The curvature of the energy in N for hard-core bosons on a bow tie

The bonds ⟨ij⟩ are 1–2, 1–3, 2–3, 3–4, 3–5, 4–5. N bosons, at most one to a site, have H = Σ [V nᵢnⱼ − t(bᵢ†bⱼ + bⱼ†bᵢ)]. With E(N) the lowest eigenvalue, is G = E(N + 1) + E(N − 1) − 2E(N) positive?
  (a) N = 2; t = 1; V = 8
  (b) N = 2; t = 3 on 1–2, 4–5 and 1 elsewhere; V = 3 on 1–2, 4–5 and 6 elsewhere
  (c) N = 2; t = 3; V = 4

Bounds are rounded outwards (lower ones down, upper ones up). Percentages come from the rounded numbers as printed.

(a) Take N = 1. No off-diagonal element is positive, so by Perron–Frobenius some ground state is nonnegative and has every symmetry. Up to the site permutations (1 4 2 5) and (1 2), the amplitudes (with their weights) are ψ₁ on 10000 (4), ψ₂ on 00100 (1). The weight w counts the configurations that share an amplitude. H is symmetric for the squared norm Σ wψ², and ⟨H⟩ = Σ wψ(Hψ)/Σ wψ². On the amplitudes, H acts as
  (Hψ)₁ = −ψ₁ − ψ₂
  (Hψ)₂ = −4ψ₁
For any positive ψ, the lowest level is a weighted average of the entry-by-entry ratios Hψ/ψ, as the overlap of ψ with that nonnegative ground state shows. So the least ratio is a lower bound (Barta), while ⟨H⟩ is an upper bound. ψ = (16, 25) gives Hψ = (−41, −64), with ratios of about −2.56, −2.56. The least gives E(1) ≥ −41/16 = −2.5625, and ⟨H⟩ = (−2624 − 1600)/(1024 + 625) = −4224/1649 ≤ −2.5615.

Take N = 2. The amplitudes (with their weights) are ψ₁ on 11000 (2), ψ₂ on 10100 (4), ψ₃ on 10010 (4). Now
  (Hψ)₁ = 8ψ₁ − 2ψ₂
  (Hψ)₂ = −ψ₁ + 7ψ₂ − 2ψ₃
  (Hψ)₃ = −2ψ₂ − 2ψ₃
ψ = (1, 5, 23) gives Hψ = (−2, −12, −56), with ratios of about −2, −2.4, −2.43. The least gives E(2) ≥ −56/23 ≥ −2.4348, and ⟨H⟩ = (−4 − 240 − 5152)/(2 + 100 + 2116) = −2698/1109 ≤ −2.4328.

Take N = 3. The amplitudes (with their weights) are ψ₁ on 11100 (2), ψ₂ on 11010 (4), ψ₃ on 10110 (4). Now
  (Hψ)₁ = 24ψ₁ − 2ψ₂
  (Hψ)₂ = −ψ₁ + 7ψ₂ − 2ψ₃
  (Hψ)₃ = −2ψ₂ + 14ψ₃
ψ = (4, 34, 9) gives Hψ = (28, 216, 58), with ratios of about 7, 6.35, 6.44. The least gives E(3) ≥ 108/17 ≥ 6.3529, and ⟨H⟩ = (224 + 29376 + 2088)/(32 + 4624 + 324) = 7922/1245 ≤ 6.3631.

Hence G ≥ 6.3529 − 2.5625 − 2·(−2.4328) = 8.656 and G ≤ 6.3631 − 2.5615 − 2·(−2.4348) = 8.6712, a range of 0.18% of the uncertified numerical value 8.667. So G > 0, and at any chemical potential μ strictly between 0.1297 and 8.7857, E − μN is lower at N = 2 than at 1 or 3.

(b) Take N = 1. Up to the site permutations (1 4 2 5) and (1 2), the amplitudes (with their weights) are ψ₁ on 10000 (4), ψ₂ on 00100 (1). Now
  (Hψ)₁ = −3ψ₁ − ψ₂
  (Hψ)₂ = −4ψ₁
ψ = (1, 1) gives Hψ = (−4, −4), and the ratios are all equal, so E(1) = −4.

Take N = 2. The amplitudes (with their weights) are ψ₁ on 11000 (2), ψ₂ on 10100 (4), ψ₃ on 10010 (4). Now
  (Hψ)₁ = 3ψ₁ − 2ψ₂
  (Hψ)₂ = −ψ₁ + 3ψ₂ − 2ψ₃
  (Hψ)₃ = −2ψ₂ − 6ψ₃
ψ = (2, 7, 32) gives Hψ = (−8, −45, −206), with ratios of about −4, −6.43, −6.44. The least gives E(2) ≥ −103/16 = −6.4375, and ⟨H⟩ = (−32 − 1260 − 26368)/(8 + 196 + 4096) = −1383/215 ≤ −6.4325.

Take N = 3. The amplitudes (with their weights) are ψ₁ on 11100 (2), ψ₂ on 11010 (4), ψ₃ on 10110 (4). Now
  (Hψ)₁ = 15ψ₁ − 2ψ₂
  (Hψ)₂ = −ψ₁ − 2ψ₃
  (Hψ)₃ = −2ψ₂ + 6ψ₃
ψ = (5, 37, 11) gives Hψ = (1, −27, −8), with ratios of about 0.2, −0.73, −0.73. The least gives E(3) ≥ −27/37 ≥ −0.7298, and ⟨H⟩ = (10 − 3996 − 352)/(50 + 5476 + 484) = −2169/3005 ≤ −0.7217.

Hence G ≥ −0.7298 − 4 − 2·(−6.4325) = 8.1352 and G ≤ −0.7217 − 4 − 2·(−6.4375) = 8.1533, a range of 0.22% of the numerical value 8.145. So G > 0, and at any chemical potential μ strictly between −2.4325 and 5.7027, E − μN is lower at N = 2 than at 1 or 3.

(c) Take N = 1. Up to the site permutations (1 4 2 5) and (1 2), the amplitudes (with their weights) are ψ₁ on 10000 (4), ψ₂ on 00100 (1). Now
  (Hψ)₁ = −3ψ₁ − 3ψ₂
  (Hψ)₂ = −12ψ₁
ψ = (16, 25) gives Hψ = (−123, −192), with ratios of about −7.69, −7.68. The least gives E(1) ≥ −123/16 = −7.6875, and ⟨H⟩ = (−7872 − 4800)/(1024 + 625) ≤ −7.6846.

Take N = 2. The amplitudes (with their weights) are ψ₁ on 11000 (2), ψ₂ on 10100 (4), ψ₃ on 10010 (4). Now
  (Hψ)₁ = 4ψ₁ − 6ψ₂
  (Hψ)₂ = −3ψ₁ + ψ₂ − 6ψ₃
  (Hψ)₃ = −6ψ₂ − 6ψ₃
ψ = (10, 23, 36) gives Hψ = (−98, −223, −354), with ratios of about −9.8, −9.70, −9.83. The least gives E(2) ≥ −59/6 ≥ −9.8334, and ⟨H⟩ = (−1960 − 20516 − 50976)/(200 + 2116 + 5184) = −9.7936.

Take N = 3. The amplitudes (with their weights) are ψ₁ on 11100 (2), ψ₂ on 11010 (4), ψ₃ on 10110 (4). Now
  (Hψ)₁ = 12ψ₁ − 6ψ₂
  (Hψ)₂ = −3ψ₁ + ψ₂ − 6ψ₃
  (Hψ)₃ = −6ψ₂ + 2ψ₃
ψ = (9, 25, 21) gives Hψ = (−42, −128, −108), with ratios of about −4.67, −5.12, −5.14. The least gives E(3) ≥ −36/7 ≥ −5.1429, and ⟨H⟩ = (−756 − 12800 − 9072)/(162 + 2500 + 1764) ≤ −5.1125.

Hence G ≥ −5.1429 − 7.6875 − 2·(−9.7936) = 6.7568 and G ≤ −5.1125 − 7.6846 − 2·(−9.8334) = 6.8697, a range of 1.7% of the numerical value 6.790. So G > 0, and at any chemical potential μ strictly between −2.1061 and 4.6507, E − μN is lower at N = 2 than at 1 or 3.